Bounds on the spin states of a square of two-orbital ions with three electrons

The cluster has eight orbitals and three electrons, with model parameters in eV:
- ions A, B, C and D: orbitals a and b at ε = 0; U = 2.5, J = 0.5
Each atom has Σ εᵢnᵢ + U Σ nᵢ↑nᵢ↓, plus Kanamori's (U − 5J/2)nᵢnⱼ − 2J Sᵢ·Sⱼ + J(c†ᵢ↑c†ᵢ↓cⱼ↓cⱼ↑ + h.c.) for each pair of its orbitals. The hopping −t Σσ (c†ᵢσ cⱼσ + h.c.) has t = 0.4 for A(a)–B(a), B(a)–C(a), C(a)–D(a) and A(a)–D(a); t = 0.1 for A(b)–B(b), B(b)–C(b), C(b)–D(b) and A(b)–D(b).

E(S) is this finite model's lowest energy with total spin S. Which spin is lowest, and how much of the Hilbert space does a proof need?

Bounds are rounded outwards (lower ones down, upper ones up, after a tiny safety margin that can shift even round values). Differences and percentages come from the printed numbers.

Write n(s) for an atom with n electrons and spin s. The atomic multiplets used below are
- A, B, C and D: 0(0) at 0; 1(1/2) at 0; 2(1) at 1; 2(0) at 2 and 3; 3(1/2) at 5

Sort the states of spin S into classes by the multiplet on each atom, merging classes that differ by a symmetry of the bond pattern. If a state's parts have lengths xₖ, then ⟨H⟩ ≥ Σ fₖxₖ² − 2Σ τₖₗxₖxₗ, where fₖ is class k's atomic energy and τₖₗ, for l < k, is the norm of the hopping between two classes. So this comparison matrix's lowest eigenvalue bounds E(S) from below. H also conserves the parity of the electron count in each of {A(a), B(a), C(a), D(a)} and {A(b), B(b), C(b), D(b)}, so each parity sector can have its own matrix, and E(S) is at least the least of their bounds. Numerically a lowest state lies in (even, odd) for S = 1/2 and (odd, even) for S = 3/2. There the matrix has eight classes for S = 1/2 and three classes for S = 3/2. Hopping within a class lowers f by the amount shown.

class | A B C D | f | τ to earlier rows, S = 1/2 | τ to earlier rows, S = 3/2 | x² at the bound, S = 1/2 | true weight
1 | 1(1/2) 1(1/2) 1(1/2) 0(0) | 0 | 0.618 within | 0.800 within | 0.709 | 0.764
2 | 2(1) 0(0) 1(1/2) 0(0) | 1 | 0.592 to 1 | 0.812 to 1 | 0.076 | 0.079
3 | 2(1) 1(1/2) 0(0) 0(0) | 1 | 0.500 to 1, 0.566 to 2, 0.0500 within | 0.424 to 1, 0.141 to 2, 0.400 within | 0.093 | 0.083
4 | 2(0) 0(0) 1(1/2) 0(0) | 2 | 0.714 to 1 | no such state | 0.044 | 0.025
5 | 2(0) 1(1/2) 0(0) 0(0) | 2 | 0.505 to 1, 0.357 to 3, 0.566 to 4, 0.250 within | no such state | 0.048 | 0.028
6 | 2(0) 0(0) 1(1/2) 0(0) | 3 | 0.592 to 1 | no such state | 0.014 | 0.009
7 | 2(0) 1(1/2) 0(0) 0(0) | 3 | 0.418 to 1, 0.346 to 3, 0.206 to 5, 0.141 to 6, 0.0500 within | no such state | 0.014 | 0.010
8 | 3(1/2) 0(0) 0(0) 0(0) | 5 | 0.693 to 3, 0.412 to 5, 0.100 to 7 | no such state | 0.002 | 0.002

With their entries unrounded, the matrices' lowest eigenvalues are at least −1.443 and −1.222. Next, keep all states below a cut in f. Alone they give an upper bound. Keeping their coupling to the rest, whose own block is replaced by floors from its comparison matrix, gives a lower bound. For S = 1/2 the cuts keep 64 and 136 of 168 states. The last row is a verified diagonalization, and the others took 0.1 s in all.

method | E(1/2) | E(3/2)
classes by charge alone | ≥ −1.505 | ≥ −1.393
classes by multiplet | ≥ −1.630 | ≥ −1.393
classes by multiplet and parity | ≥ −1.503 | ≥ −1.222
cut at 1 eV | [−1.336, −0.692] | [−0.801, −0.799]
cut at 3 eV | [−1.147, −1.058] | [−0.801, −0.799]
all states | [−1.1456, −1.1455] | [−0.8001, −0.7999]

For S = 1/2 the multiplet bound in the sector shown misses the last row's upper end by 0.2975 eV, or 26% of |E(1/2)|, which measures the gain from hopping. Making the true state's couplings between classes all negative changes nothing, so the slack comes from its parts not attaining the norms and floors. Finer classes needn't help: for S = 1/2, splitting the charge classes by multiplet lowers the bound. The ground state is a doublet, and the quartet is 345.4 to 345.7 meV higher. Given its upper bound, the rows down to the cut at 1 eV already exclude the other spin shown.

With every hopping scaled, the bound by multiplet and parity and a numerical eigenvector give these brackets.

factor | E(1/2) | E(3/2) | width/|E(1/2)|
0.25 | [−0.248, −0.195] | [−0.245, −0.199] | 27%
0.5 | [−0.609, −0.465] | [−0.547, −0.399] | 31%
1.5 | [−2.501, −1.920] | [−1.933, −1.199] | 30%
2 | [−3.544, −2.740] | [−2.657, −1.642] | 29%